Raising a lower bound a few Pauli strings at a time: the out-of-plane π electrons of difluoroacetylene with its C3–F4 bond stretched to 1.45 Å

Difluoroacetylene (C₂F₂, SMILES FC#CF, with its heavy atoms numbered from the left), with its C3–F4 bond stretched from 1.28 to 1.45 Å. Bond lengths in Å: C2–C3 1.20. We keep 6 electrons in 4 localized RHF/6-31G orbitals, and freeze the other 24. Filled in the mean field: 1 = p(F1), 2 = p(F4), 3 = π(C2–C3). Empty: 4 = π*(C2–C3).

With 3 up and 3 down electrons there are 16 determinants, which fit in 4 qubits. Qubits 1 and 2 say which orbital has no up electron, as 00, 10, 01 or 11 for orbitals 1 to 4, and qubits 3 and 4 say which has no down electron. In Pauli strings, with rounded coefficients in millihartree and without its constant or any very small terms, H is defined as the average of this sum and its image under the exchange of qubits 1 ↔ 3 and 2 ↔ 4:
8 X1 + 202 Z1 + 111 X2 + 713 Z2 − 22 X1X2 + 6 X1Z2 − 95 Y1Y2 + 51 Z1X2 − 211 Z1Z2 + 36 X1X3 − 34 X1Z3 + 94 Z1Z3 − 8 X1X4 − 6 X1Z4 − 23 Z1X4 − 14 Z1Z4 + 5 X2X4 + 31 X2Z4 + 112 Z2Z4 − 14 X1X2X3 + 37 X1X2Z3 − 71 X1Z2X3 + 35 X1Z2Z3 − 2 Y1Y2X3 − 29 Y1Y2Z3 − 14 Z1X2X3 + 32 Z1X2Z3 − 37 Z1Z2X3 + 186 Z1Z2Z3 + 2 X1X2X4 + 39 X1X2Z4 + 7 X1Z2X4 − 4 X1Z2Z4 − 39 Y1Y2Z4 − 6 Z1X2X4 − 30 Z1X2Z4 − 21 Z1Z2X4 − 2 Z1Z2Z4 + 9 X1X2X3X4 + 12 X1X2X3Z4 − 14 Y1Y2X3X4 + 39 X1X2Z3Z4 + 36 X1Z2X3Z4 + 4 Y1Y2X3Z4 + 16 X1Z2Z3X4 + 37 X1Z2Z3Z4 + 8 Y1Y2Y3Y4 + 2 Y1Y2Z3X4 − 32 Y1Y2Z3Z4 + 6 Z1X2Z3X4 + 33 Z1X2Z3Z4 + 98 Z1Z2Z3Z4

E₀ is the lowest eigenvalue of this H. Its energy is linear in the moments, the expectation values of Pauli strings. As H is real, we can take the state to be real, so that strings with an odd number of Y's have moment zero. We also average the state over the exchange, so that a string and its image have the same moment. Minimizing ⟨H⟩ over all values of the moments that meet a chosen set of necessary conditions is a semidefinite program, and gives a lower bound (the moment or sum-of-squares hierarchy, or bootstrap).

The conditions that we impose are:
- Box bounds: every moment is within ±1.
- The square O†O has ⟨O†O⟩ ≥ 0 for every real combination O of the operators in a chosen basis, so that their moment matrix ⟨A†B⟩ is positive semidefinite. The basis can hold 1 and any string, times i if it has an odd number of Y's. Products follow from X² = Y² = Z² = 1, XY = iZ, YZ = iX and ZX = iY. A moment enters the program when it first appears in H or in a condition, so a larger basis can bring new unknowns. So we test a candidate on the known part of its matrix, leaving out the operators whose products with it are new moments.

This H is small enough to diagonalize, so we do that first. To make a trial state, we take the main kets of the exact lowest state, and optimize and round their amplitudes. This trial state, which we don't normalize, gives an upper bound. Its kets give the qubits in order, with Z = 1 on 0 and Z = −1 on 1.
ψ = 500|1111⟩ − 85|0101⟩ + 11|0100⟩ + 11|0001⟩ − 8|0000⟩ − 8|0110⟩ − 8|1001⟩ − 4|1010⟩
Its energy is U ≈ −1045.503, and its correlation energy, counted from its first ket, is 26. By the gap we mean U minus the lower bound, and by a gain or loss a rise or fall of the lower bound. We also use E₀ to judge our progress and decide when to stop.

We start with these operators in the basis:
Basis: 1
The bound is then −2735.

At each step we look for single operators or small groups that would rule out the current minimizer, and shortlist them, mainly by cheap estimates that use ψ. We try each candidate by solving again, and keep the one that raises the bound most per operator. Those that we show or work through are picked afterwards: the winner, and a sample that favours large gains and violations. Choices are made before rounding, and ties or very near ties are broken arbitrarily. Gains, losses and computed bounds follow from the rounded gaps, so a very small gain or loss shows as zero. Moments, matrix entries, weights and other diagnostics are each rounded from unrounded values, so they can disagree in the last digits, or show as zero when small. Numbers are computed in floating point unless they are called proved. Proved bounds are rounded outwards, and the windows between them come from the printed numbers, as do percentages. By the minimizer we mean the optimal moments, taken near their analytic centre if they aren't unique.

The dual solution is a certificate: it writes ⟨H⟩ as the bound plus nonnegative terms, such as weighted squares. A term's slack is its value in ψ, so the slacks add up to the gap and show where the bound, or ψ, falls short. In a tight certificate, an operator's square can therefore have a large weight only if the operator nearly annihilates ψ. A certificate's split into squares isn't unique, so squares that we quote in different places can come from different splits.

Step 1. The gap is 1689. We try 22 candidates, and show 4.
Terms with most slack, taking at most one from each block: 112(1 + ⟨Z2Z4⟩) has 224; 98(1 + ⟨Z1Z2Z3Z4⟩) has 196.
The off-diagonal moments that lower the minimizer's energy most, relative to ψ, are ⟨X2⟩ = −1 (−0.01 in ψ; coefficient 111 in ⟨H⟩, counting every term with this moment) and ⟨Y1Y2⟩ = 1 (0.01 in ψ; coefficient −95 in ⟨H⟩).
Gains from some candidates: X1, X1X2Z4 and X1Z3Z4 → 62; X1, X1X3X4 and X1Y3Y4 → 48; Z3, Z3X4 and Z2X3Z4 → 131; Z3Z4 and Z1Z2Z3Z4 → 154.
A larger group can help where its members can't. So when progress is slow, we may also add many of a block's operators at once, and repeatedly drop those that the certificate needs least. Of the groups along the way that are small enough for one step (never over 14) and keep over 15% of the gain that the pruning starts with, we take the one that gains most per operator. Blocks that lack fewer than four operators are left out. A dash means that the operators added gain too little to be worth pruning, or that pruning left no such group. The pruning starts from only 40 of the missing operators.
missing operators | gain from all | group left by pruning | its gain | per operator
255 | 1689 | X2, X3, Z4, Y1Y2, Z1X2, Z1X3, Z1Z3, X1Z4, Z2Z3, Z2Z4 | 1183 | 118
We keep X2, X3, Z4, Y1Y2, Z1X2, Z1X3, Z1Z3, X1Z4, Z2Z3 and Z2Z4.

In tables, O combines the new operators, and perhaps some already in the basis, so that its square has a negative average at the minimizer.

Step 2. The gap is 506. We try 50 candidates, and show 7.
Off the diagonal, the energy is lowered most by ⟨Y1Y2⟩ = 0.55 (0.01 in ψ; coefficient −95 in ⟨H⟩), ⟨X1X2Z3Z4⟩ = −1 (−0.01 in ψ; coefficient 39 in ⟨H⟩) and ⟨X2⟩ = −0.34 (−0.01 in ψ; coefficient 111 in ⟨H⟩).
The minimizer has ⟨X1Z2X4⟩ = −1 (0.03 in ψ; coefficient 7 in ⟨H⟩), ⟨X1Z2Z3X4⟩ = −1 (−0.03 in ψ; coefficient 16 in ⟨H⟩), ⟨X1X2⟩ = 1 (0.01 in ψ; coefficient −22 in ⟨H⟩), ⟨Z1⟩ = −0.81 and ⟨X1Z2X3⟩ = 0.55. For O = X2Z4 + 0.9 X3 + 0.8 Z1X3 − 0.7 X1Z4,
⟨O†O⟩ = 2.94 + 1.8⟨X1Z2X4⟩ + 1.6⟨X1Z2Z3X4⟩ − 1.4⟨X1X2⟩ + 1.44⟨Z1⟩ − 1.26⟨X1Z2X3⟩ = 2.94 − 1.80 − 1.60 − 1.40 − 1.17 − 0.69 = −3.72, against 1.2 in ψ.
Adding X2Z4 would constrain ⟨Z1X2Z3Z4⟩, ⟨X1X2⟩, ⟨X1Z2Z3X4⟩ and ⟨X1Z2X4⟩, whose box-bound terms have slack 33 + 22 + 16 + 7 = 78. It gains 69.
Other candidates:
add | O | ⟨O†O⟩ | in ψ | gain
iY2, Z1X2X3X4, iZ1Y2Y3Y4 | X2 − iY2 + Z1X2X3X4 + iZ1Y2Y3Y4 | −7.5 | 0.12 | 188
iY1Z4 | Z1Z3 − 0.8 iY1Z4 − 0.6 Z2Z3 − 0.5 Z1X2 | −1.2 | 1.1 | 57
X1X2X3 | X1X2X3 + 0.8 X1Z4 − 0.7 X3 − 0.6 | −2.8 | 2.1 | 81
X1X2Z3 | Z4 + X1X2Z3 + 1 | −2.7 | 1.0 | 113
iY1X2Z3 | Z1Z3 − Z2Z4 − iY1X2Z3 | −2.7 | 1.0 | 108
iZ1Y3X4 | Z1Z3 − Z2Z3 − iZ1Y3X4 | −2.9 | 1.1 | 102
We keep X1X2Z3. To see why X1X2Z3 and Y1Y2 go together, note that X1X2Z3|1111⟩ = Y1Y2|1111⟩. So this ket of ψ is annihilated by X1X2Z3 − Y1Y2. Its square averages to 0.004 in ψ, against 1.0 for X1X2Z3 alone. The new certificate has X1X2Z3 in the square of X1X2Z3 + Z4 − 0.99 Y1Y2 + 0.95 + …, with weight 20, and its cross terms with X1X2Z3 supply all of the coefficient 37 of ⟨X1X2Z3⟩ in ⟨H⟩.

Step 3. The gap is 393. We try 51 candidates, and show 8.
Terms with most slack: the square of Z4 + 0.88 X2 + 0.59 Z1Z3 + 1.29 + … with weight 67 has 50; 37(1 − ⟨Z1Z2X3⟩) has 37.
The minimizer has ⟨X1X2⟩ = 1 (0.01 in ψ; coefficient −22 in ⟨H⟩), ⟨Y1Y2⟩ = 0.58 (0.01 in ψ; coefficient −95 in ⟨H⟩) and ⟨Z1Z2⟩ = 0.92. For O = Z1Z2 + 0.9 Y1Y2 − 0.9,
⟨O†O⟩ = 2.62 − 1.8⟨X1X2⟩ − 1.8⟨Z1Z2⟩ − 1.62⟨Y1Y2⟩ = 2.62 − 1.80 − 1.66 − 0.94 = −1.78, against 0.91 in ψ.
Adding Z1Z2 would constrain ⟨Z1Z2X3⟩, ⟨Y1Y2Z3⟩ and ⟨X1X2⟩, whose box-bound terms have slack 37 + 29 + 22 = 88. It gains 106.
Other candidates:
add | O | ⟨O†O⟩ | in ψ | gain
iY1X2 | iY1X2 + 0.9 Z2Z3 − 0.7 Z2Z4 − 0.6 Z1X3 | −2.0 | 1.4 | 56
iX3Y4 | iX3Y4 − 0.9 Z4 − 0.7 Z2Z3 − 0.6 X1Z4 | −2.1 | 1.4 | 86
X1X2X3 | X1X2X3 − 0.7 X3 + 0.7 X1Z4 − 0.6 | −2.5 | 2.0 | 96
iY1X2Z3 | iY1X2Z3 − 0.9 Z1Z3 + 0.9 Z2Z4 | −2.2 | 1.0 | 85
Z1X2Z4 | Z1X2Z4 + 0.9 X3 + 0.9 Z1X3 | −2.3 | 1.1 | 28
X1X2Z3Z4 | X1X2Z3Z4 − 0.8 X2 + 0.7 X1X2Z3 | −1.0 | 0.73 | 47
Z1Z2X3Z4 | Z4 − Z1Z2X3Z4 + 0.7 Y1Y2 + 0.6 Z2Z4 | −2.4 | 1.6 | 65
We keep Z1Z2. Note that Z1Z2|1111⟩ = |1111⟩. So this ket of ψ is annihilated by Z1Z2 − 1. Its square averages to 0.12 in ψ, against 1.0 for Z1Z2 alone. The new certificate has Z1Z2 in the square of Z1Z2 − 0.91 X2 − 0.33 X3 − 0.74 + …, with weight 57, and its cross terms with Z1Z2 supply all of the coefficient −37 of ⟨Z1Z2X3⟩ in ⟨H⟩.

Step 4. The gap is 286.8. We try 50 candidates, and show 10.
(a) The minimizer has ⟨Y1Y2Z3Z4⟩ = 1 (−0.01 in ψ; coefficient −32 in ⟨H⟩), ⟨Y1Y2Z3⟩ = 0.43 (0.01 in ψ; coefficient −29 in ⟨H⟩) and ⟨Z2⟩ = −0.91. For O = Z4 + 0.9 iZ1Z2Y3X4 + 0.8 Z2Z4,
⟨O†O⟩ = 2.45 − 1.8⟨Y1Y2Z3Z4⟩ + 1.6⟨Z2⟩ − 1.44⟨Y1Y2Z3⟩ = 2.45 − 1.80 − 1.46 − 0.62 = −1.43, against 0.86 in ψ.
Adding iZ1Z2Y3X4 would bring in the new moments ⟨Y1X2Y4⟩ and ⟨Y1X2Z3Y4⟩, and constrain ⟨Z1X2Z3Z4⟩, ⟨Y1Y2Z3Z4⟩ and ⟨Y1Y2X3X4⟩, whose box-bound terms have slack 33 + 32 + 14 = 79. It gains 74.2.
(b) The minimizer has ⟨X1Z2X4⟩ = −1 (0.03 in ψ; coefficient 7 in ⟨H⟩), ⟨X1Z2Z3X4⟩ = −1 (−0.03 in ψ; coefficient 16 in ⟨H⟩) and ⟨Z1⟩ = −0.85. For O = X2Z4 + 0.9 X3 + 0.9 Z1X3,
⟨O†O⟩ = 2.62 + 1.8⟨X1Z2X4⟩ + 1.8⟨X1Z2Z3X4⟩ + 1.62⟨Z1⟩ = 2.62 − 1.80 − 1.80 − 1.38 = −2.36, against 1.1 in ψ.
Adding X2Z4 would constrain ⟨Z1X2Z3Z4⟩, ⟨X1Z2Z3X4⟩ and ⟨X1Z2X4⟩, whose box-bound terms have slack 33 + 16 + 7 = 56. It gains 69.5.
Gains from other candidates: X1X3 → 50.8; iX3Y4 → 35.3; X3Z4 → 37.6; iZ1Y2Z3 → 48.2; Z1Z2Z4 → 53.5; iY2Z3Z4 → 56.3; iY1X2Z3Z4 → 22.8; Z1Z2Y3Y4 → 44.8.
We keep iZ1Z2Y3X4.

Step 5. The gap is 212.6. We try 50 candidates, and show 12.
Terms with most slack: the square of Z4 + 0.69 X2 + 0.61 Z1Z3 + 1.06 + … with weight 81 has 36; 36(1 + ⟨X1X3⟩) has 24; 36(1 + ⟨X1Z2X3Z4⟩) has 24.
(a) The minimizer has ⟨X1X2X3⟩ = 1 (0.04 in ψ; coefficient −14 in ⟨H⟩) and ⟨X1Z2X3Z4⟩ = −1 (−0.33 in ψ; coefficient 36 in ⟨H⟩). For O = X1X3 − 0.7 X2 + 0.7 Z2Z4,
⟨O†O⟩ = 1.98 − 1.4⟨X1X2X3⟩ + 1.4⟨X1Z2X3Z4⟩ = 1.98 − 1.40 − 1.40 = −0.82, against 1.5 in ψ.
Adding X1X3 would bring in the new moment ⟨Y1Y3⟩, and constrain ⟨X1X3⟩, ⟨X1Z2X3Z4⟩ and ⟨X1X2X3⟩, whose box-bound terms have slack 24 + 24 + 13 = 61. It gains 55.3.
(b) The minimizer has ⟨Y1Y2X3Z4⟩ = −1 (0.04 in ψ; coefficient 4 in ⟨H⟩), ⟨X1X2X3Z4⟩ = −1 (−0.04 in ψ; coefficient 12 in ⟨H⟩) and ⟨Z1Z2⟩ = 0.82. For O = iX1Y3X4 + 0.9 Z2Z3 − 0.9 Z2Z4,
⟨O†O⟩ = 2.62 + 1.8⟨X1X2X3Z4⟩ + 1.8⟨Y1Y2X3Z4⟩ − 1.62⟨Z1Z2⟩ = 2.62 − 1.80 − 1.80 − 1.33 = −2.31, against 1.1 in ψ.
Adding iX1Y3X4 would bring in the new moments ⟨Y1X2Y3X4⟩ and ⟨Y1X2Y3Z4⟩, and constrain ⟨X1X2X3Z4⟩, ⟨Y1Y2X3Z4⟩ and ⟨X1X2X4⟩, whose box-bound terms have slack 11 + 4 + 2 = 17. It gains 15.7.
Gains from other candidates: X1X2 → 35.2; X2Z4 → 46.3; X3Z4 → 42.4; X1X2X3 → 54.9; iY1Z2X4 → 28.4; Z1X2X4 → 13.2; Z1X3Z4 → 28.1; X1X2X3Z4 → 30.2; iX1Y2X3Z4 → 45.9; Y1Y2X3Z4 → 42.2.
We keep X1X3.

Step 6. The gap is 157.3. We try 50 candidates, and show 7.
Terms with most slack: the square of Z4 + 0.6 X2 + 0.48 Z1Z3 + 0.85 + … with weight 113 has 37; 16(1 + ⟨X1Z2Z3X4⟩) has 16; 12(1 + ⟨X1X2X3Z4⟩) has 11.
(a) The minimizer has ⟨X2X4⟩ = −1 (−0.01 in ψ; coefficient 5 in ⟨H⟩), ⟨X1Z2Z3X4⟩ = −1 (−0.03 in ψ; coefficient 16 in ⟨H⟩) and ⟨Z1X2Z3⟩ = −0.50 (−0.01 in ψ; coefficient 32 in ⟨H⟩). For O = Z1X2Z3X4 + 0.8 Z1Z3 + 0.6 Y1Y2 + 0.5 X2,
⟨O†O⟩ = 2.25 + 1.6⟨X2X4⟩ + 1.2⟨X1Z2Z3X4⟩ + 1.8⟨Z1X2Z3⟩ = 2.25 − 1.60 − 1.20 − 0.90 = −1.45, against 2.2 in ψ.
Adding Z1X2Z3X4 would bring in the new moments ⟨Y1X2Y3X4⟩ and ⟨Z1Y2Z3Y4⟩, and constrain ⟨X1Z2Z3X4⟩, ⟨Z1X2Z3X4⟩ and ⟨X2X4⟩, whose box-bound terms have slack 16 + 6 + 5 = 27. It gains 27.2.
(b) The minimizer has ⟨X1Z2X4⟩ = −1 (0.03 in ψ; coefficient 7 in ⟨H⟩) and ⟨Z1⟩ = −0.82. For O = X2Z4 + 0.9 X3 + 0.9 Z1X3,
⟨O†O⟩ = 2.62 + 1.8⟨X1Z2X4⟩ + 1.8⟨X1Z2Z3X4⟩ + 1.62⟨Z1⟩ = 2.62 − 1.80 − 1.80 − 1.33 = −2.31, against 1.1 in ψ.
Adding X2Z4 would constrain ⟨X1Z2Z3X4⟩, ⟨X1X2X3Z4⟩ and ⟨X1Z2X4⟩, whose box-bound terms have slack 16 + 11 + 7 = 34. It gains 63.2.
Gains from other candidates: iY3 and X1Z2X3X4 → 47.7; X3Z4 → 34.0; Z1X2X4 → 13.4; iZ2X3Y4 → 22.2; Z1Y2Y3Z4 → 15.0.
We keep X2Z4. Note that X2Z4|1111⟩ = −X2|1111⟩. So this ket of ψ is annihilated by X2Z4 + X2. Its square averages to 0.004 in ψ, against 1.0 for X2Z4 alone. The new certificate has X2Z4 in the square of X2 + 0.62 X2Z4 − 0.39 Z1Z2 + 0.39 Z1X2 + …, with weight 131.

Step 7. The gap is 94.1. We try 50 candidates, and show 7.
Terms with most slack: the square of Z2Z4 − 0.88 X3 + 0.79 X2 + 0.7 + … with weight 25 has 19; 9.0(1 + ⟨X1X2X3X4⟩) has 9.
Off the diagonal, the energy is lowered most by ⟨Y1Y2⟩ = 0.24 (0.01 in ψ; coefficient −95 in ⟨H⟩), ⟨X2⟩ = −0.16 (−0.01 in ψ; coefficient 111 in ⟨H⟩), ⟨Z1X2Z3⟩ = −0.40 (−0.01 in ψ; coefficient 32 in ⟨H⟩) and ⟨Y1Y2Z3⟩ = 0.37 (0.01 in ψ; coefficient −29 in ⟨H⟩).
add | O | ⟨O†O⟩ | in ψ | gain
Z3 | Z3 − 0.9 X2 − 0.9 X2Z4 + 0.7 Z2Z3 | −1.3 | 0.10 | 21.3
Z3, iX1X2Y3X4 | iX1X2Y3X4 + 0.9 Z3 + 0.8 X1X3 + 0.7 | −2.0 | 1.3 | 37.1
X2Z3 | Z4 − X2Z3 − 0.6 X2 + 0.9 | −1.3 | 0.25 | 22.6
X2X4 | X2X4 + 0.8 X1X3 + 0.8 | −1.5 | 1.8 | 25.0
iY2X4 | Z1Z2 − 0.9 iY2X4 + 0.6 X1X2Z3 − 0.5 | −1.2 | 1.4 | 18.5
X2X3X4 | X2X3X4 + 0.8 X1X3 + 0.8 | −1.5 | 1.9 | 10.7
X2Z3X4 | X2Z3X4 − 0.8 Z4 − 0.7 Z1Z3 − 0.9 | −1.6 | 1.6 | 11.9
We keep X2X4.

Step 8. The gap is 69.1. We try 51 candidates, and show 8.
Terms with most slack: the square of Z4 + 0.94 X2 + 0.84 Z2Z4 + 0.8 + … with weight 70 has 15; 8.0(1 + ⟨Y1Y2Y3Y4⟩) has 8; 6.0(1 − ⟨Z1X2X4⟩) has 6.
Off the diagonal, the energy is lowered most by ⟨Y1Y2⟩ = 0.24 (0.01 in ψ; coefficient −95 in ⟨H⟩), ⟨X2⟩ = −0.14 (−0.01 in ψ; coefficient 111 in ⟨H⟩) and ⟨Z1X2Z3⟩ = −0.39 (−0.01 in ψ; coefficient 32 in ⟨H⟩).
add | O | ⟨O†O⟩ | in ψ | gain
Z1 | Z1 − 0.8 X2X4 + 0.7 Z1Z3 | −0.82 | 0.79 | 26.0
Z1, iY1Z2Y3Y4 | Z1 + 0.6 Z1Z2 − 0.6 X2X4 + 0.6 iY1Z2Y3Y4 | −1.5 | 0.88 | 37.7
iZ1Y4 | X2Z4 + 0.7 X2 − 0.7 iZ1Y4 | −0.72 | 0.55 | 17.8
iY2X4 | iY2X4 − 0.8 Z4 − 0.7 Z1Z2 − 0.7 Z2Z3 | −1.5 | 1.4 | 18.9
iX1Y2Z4 | Z1X3 − 0.8 iX1Y2Z4 + 0.7 X3 | −0.67 | 0.88 | 14.8
Z1X2X4 | Z1X2X4 − 0.8 Z4 − 0.7 Z1Z3 − 0.9 | −1.6 | 1.6 | 14.0
X1Z2Y3Y4 | X1Z2Y3Y4 + 0.6 Z1X2 + 0.5 Y1Y2 + 0.5 | −1.3 | 1.9 | 12.4
Z1Y2Y3X4 | Z1Y2Y3X4 + 0.8 X1X3 + 0.8 Z2Z4 | −1.5 | 1.9 | 10.7
We keep Z1. Note that Z1|1111⟩ = −Z1Z2|1111⟩. So this ket of ψ is annihilated by Z1 + Z1Z2. Its square averages to 0.004 in ψ, against 1.0 for Z1 alone. The new certificate has Z1 in the square of Z1 + 0.97 Z1Z2 + 0.74 Z4 + 0.39 Z1X2 + …, with weight 72, and its cross terms with Z1 supply 57 of the coefficient 111 of ⟨X2⟩ in ⟨H⟩.

Step 9. The gap is 43.1. We try 52 candidates, and show 10.
Terms with most slack: the square of Z4 + 0.61 Z2Z4 + 0.43 Z1 + 0.57 + … with weight 142 has 11; 8.0(1 + ⟨Y1Y2Y3Y4⟩) has 8.
Off the diagonal, the energy is lowered most by ⟨Y1Y2⟩ = 0.20 (0.01 in ψ; coefficient −95 in ⟨H⟩), ⟨X1Z2X3⟩ = 0.44 (0.33 in ψ; coefficient −71 in ⟨H⟩) and ⟨Y1Y2Y3Y4⟩ = −1 (−0.03 in ψ; coefficient 8 in ⟨H⟩).
add | O | ⟨O†O⟩ | in ψ | gain
iY1Z3, iZ1Z2X3Y4 | iZ1Z2X3Y4 − 0.7 iY1Z3 + 0.5 X1X2Z3 − 0.5 iZ1Z2Y3X4 | −1.4 | 1.1 | 25.3
X3Z4 | X3Z4 + 0.7 X3 + 0.7 Y1Y2 | −0.80 | 0.60 | 8.2
Y3Y4 | Y3Y4 + 0.7 Z1X2 + 0.6 Y1Y2 + 0.6 iZ1Z2Y3X4 | −1.7 | 1.0 | 14.4
iY1Z2X3 | iY1Z2X3 + 0.8 X2Z4 + 0.7 X1X3 | −0.92 | 0.83 | 15.7
X1X2X3Z4 | Z1Z2 − 0.8 X1X2X3Z4 − 0.7 | −0.92 | 0.83 | 7.6
iX1Y2X3Z4 | Z1 + 0.7 Z1Z2 − 0.7 iX1Y2X3Z4 | −0.79 | 0.64 | 5.7
X1Z2Y3Y4 | X1Z2Y3Y4 + 0.6 Z1X2 + 0.5 Y1Y2 + 0.5 | −1.3 | 1.9 | 12.9
iY1Z2X3Z4 | X2 + 0.7 X2Z4 + 0.7 iY1Z2X3Z4 | −0.80 | 0.60 | 15.2
Z1Y2Y3X4 | Z1Y2Y3X4 + 0.8 X1X3 + 0.8 Z2Z4 | −1.4 | 1.9 | 11.7
iZ1Z2Y3Z4 | X1X2Z3 − iZ1Z2Y3Z4 − 0.6 X3 − 0.6 Y1Y2 | −1.3 | 0.38 | 5.1
We keep iY1Z2X3. Note that iY1Z2X3|1111⟩ = −X1X3|1111⟩. So this ket of ψ is annihilated by iY1Z2X3 + X1X3. Its square averages to 0.12 in ψ, against 1.0 for iY1Z2X3 alone. The new certificate has iY1Z2X3 in the square of Z1 + 0.76 Z1Z2 + 0.72 Z4 − 0.55 X1X3 − 0.47 iY1Z2X3 + …, with weight 68, and its cross terms with iY1Z2X3 supply −63 of the coefficient −71 of ⟨X1Z2X3⟩ in ⟨H⟩.

Step 10. The gap is 27.38. We try 50 candidates, and show 8.
Off the diagonal, the energy is lowered most by ⟨Y1Y2⟩ = 0.18 (0.01 in ψ; coefficient −95 in ⟨H⟩), ⟨Y1Y2Y3Y4⟩ = −1 (−0.03 in ψ; coefficient 8 in ⟨H⟩), ⟨Z1Z2X4⟩ = 0.32 (0.01 in ψ; coefficient −21 in ⟨H⟩) and ⟨X2⟩ = −0.06 (−0.01 in ψ; coefficient 111 in ⟨H⟩).
add | O | ⟨O†O⟩ | in ψ | gain
Y3Y4 | Y3Y4 + 0.7 Z1X2 + 0.6 Y1Y2 + 0.6 iZ1Z2Y3X4 | −1.7 | 1.0 | 14.56
iY1X2Z3 | X1X2Z3 − iY1X2Z3 + 0.9 Z1 + 0.9 Z1Z2 − 0.4 X1Z4 | −0.49 | 0.25 | 8.40
iY1Z2Z3 | iY1Z2Z3 + 0.7 X1Z4 + 0.7 X2X4 | −0.70 | 0.58 | 8.43
X1X2Z4 | X1X2Z4 − 0.7 Y1Y2 + 0.7 iZ1Z2Y3X4 | −0.66 | 0.62 | 11.50
X1Y2X3Y4 | Z1Z3 + 0.7 Z4 − 0.7 X1Y2X3Y4 | −0.73 | 0.54 | 8.45
Y1Z2Y3X4 | X2Z4 + 0.7 X2 + 0.7 Y1Z2Y3X4 | −0.80 | 0.54 | 8.24
Z1Y2Y3X4 | Z1Y2Y3X4 + 0.7 X1X3 + 0.7 Z2Z4 + 0.5 X1Z4 | −1.9 | 1.9 | 10.62
iZ1Z2X3Y4 | X1X2Z3 − 0.7 Y1Y2 + 0.7 iZ1Z2X3Y4 | −0.73 | 0.54 | 12.10
We keep Y3Y4. The new certificate has Y3Y4 in the square of Y3Y4 + 0.98 iZ1Z2Y3X4 − 0.79 Z1 − 0.98 + …, with weight 13.

Steps 11 to 16, showing only what we keep:
step | gap | add | O | ⟨O†O⟩ | in ψ | gain
11 | 12.82 | X1X2Z3Z4 | X1X2Z3 + X1X2Z3Z4 − 0.4 X1Z4 | −0.13 | 0.17 | 6.17
12 | 6.65 | X1Z3Z4 | X1Z4 + 0.9 X1Z3Z4 − 0.6 X3 − 0.4 X2X4 | −0.095 | 0.24 | 3.94
13 | 2.710 | iY2X4 | X2X4 − iY2X4 + 0.9 Z4 + 0.9 Z1Z3 | −0.17 | 0.011 | 0.906
14 | 1.804 | iX2Z3Y4 | Z4 + 0.5 Z2Z4 − 0.2 iY2X4 − 0.2 iX2Z3Y4 + 0.5 | −0.0016 | 0.0030 | 0.740
15 | 1.064 | X1X3X4 | X2X4 − iY2X4 − 0.85 Z1Z2 − 0.3 iY1Z2X3 − 0.14 X1X3X4 + 0.8 | −0.0088 | 0.0068 | 0.582
16 | 0.482 | X1X2 | Z4 + Z1Z2 + 0.9 Z1 + 0.9 Z2Z4 + 0.3 X1X2 + 0.3 Y1Y2 | −0.0032 | 0.0061 | 0.292

With 25 operators added, the bound is −1045.693 and the gap is 0.190. We stop here to keep the program small.

Putting every allowed operator into the basis would leave a gap of 0.011.

To see which of the first 15 choices still matter, we take each out of the final basis in turn:
operators | gain when added | loss if removed now
X2, X3, Z4, Y1Y2, Z1X2, Z1X3, Z1Z3, X1Z4, Z2Z3, Z2Z4 | 1183 | 956
X1X2Z3 | 113 | 1.596
Z1Z2 | 106 | 0.765
iZ1Z2Y3X4 | 74.2 | 0.078
X1X3 | 55.3 | 37.8
X2Z4 | 63.2 | 27.16
X2X4 | 25.0 | 11.44
Z1 | 26.0 | 4.90
iY1Z2X3 | 15.7 | 7.13
Y3Y4 | 14.56 | 0.166
X1X2Z3Z4 | 6.17 | 0.664
X1Z3Z4 | 3.94 | 0.628
iY2X4 | 0.906 | 0.788
iX2Z3Y4 | 0.740 | 0.767
X1X3X4 | 0.582 | 0.434

The sum-of-squares certificate for the conditions that we chose, rounded to rational numbers and verified in exact arithmetic, proves E₀ ≥ −1045.694. These are some of its main squares:
weight | operator | slack
216 | Z1 + 0.45 Z1Z2 − 0.22 X2X4 + 0.22 X1X2Z3 + … | 0.046
167 | Z4 + 0.76 Z2Z4 + 0.3 Z1Z3 + 0.34 + … | 0.021
60 | Z1Z2 + 0.37 Y1Y2 + 0.3 iY2X4 − 0.84 + … | 0.031
26 | X2X4 − 0.98 iY2X4 + 0.72 Z2Z4 − 0.46 Z2Z3 + … | 0.010
25 | X1X2Z3 − 0.69 Y1Y2 + 0.62 X1X3 + 0.57 iY1Z2X3 + … | 0.054
11 | X1X3 + 0.75 iY1Z2X3 + 0.65 X2Z4 + 0.59 X2 + … | 0.015

With the trial state, we have proved −1045.694 ≤ E₀ ≤ −1045.503, a window of 0.191, or 0.73% of ψ's correlation energy. Our earlier diagonalization gave E₀ ≈ −1045.515, so the lower bound is off by 0.179 and the upper by 0.012.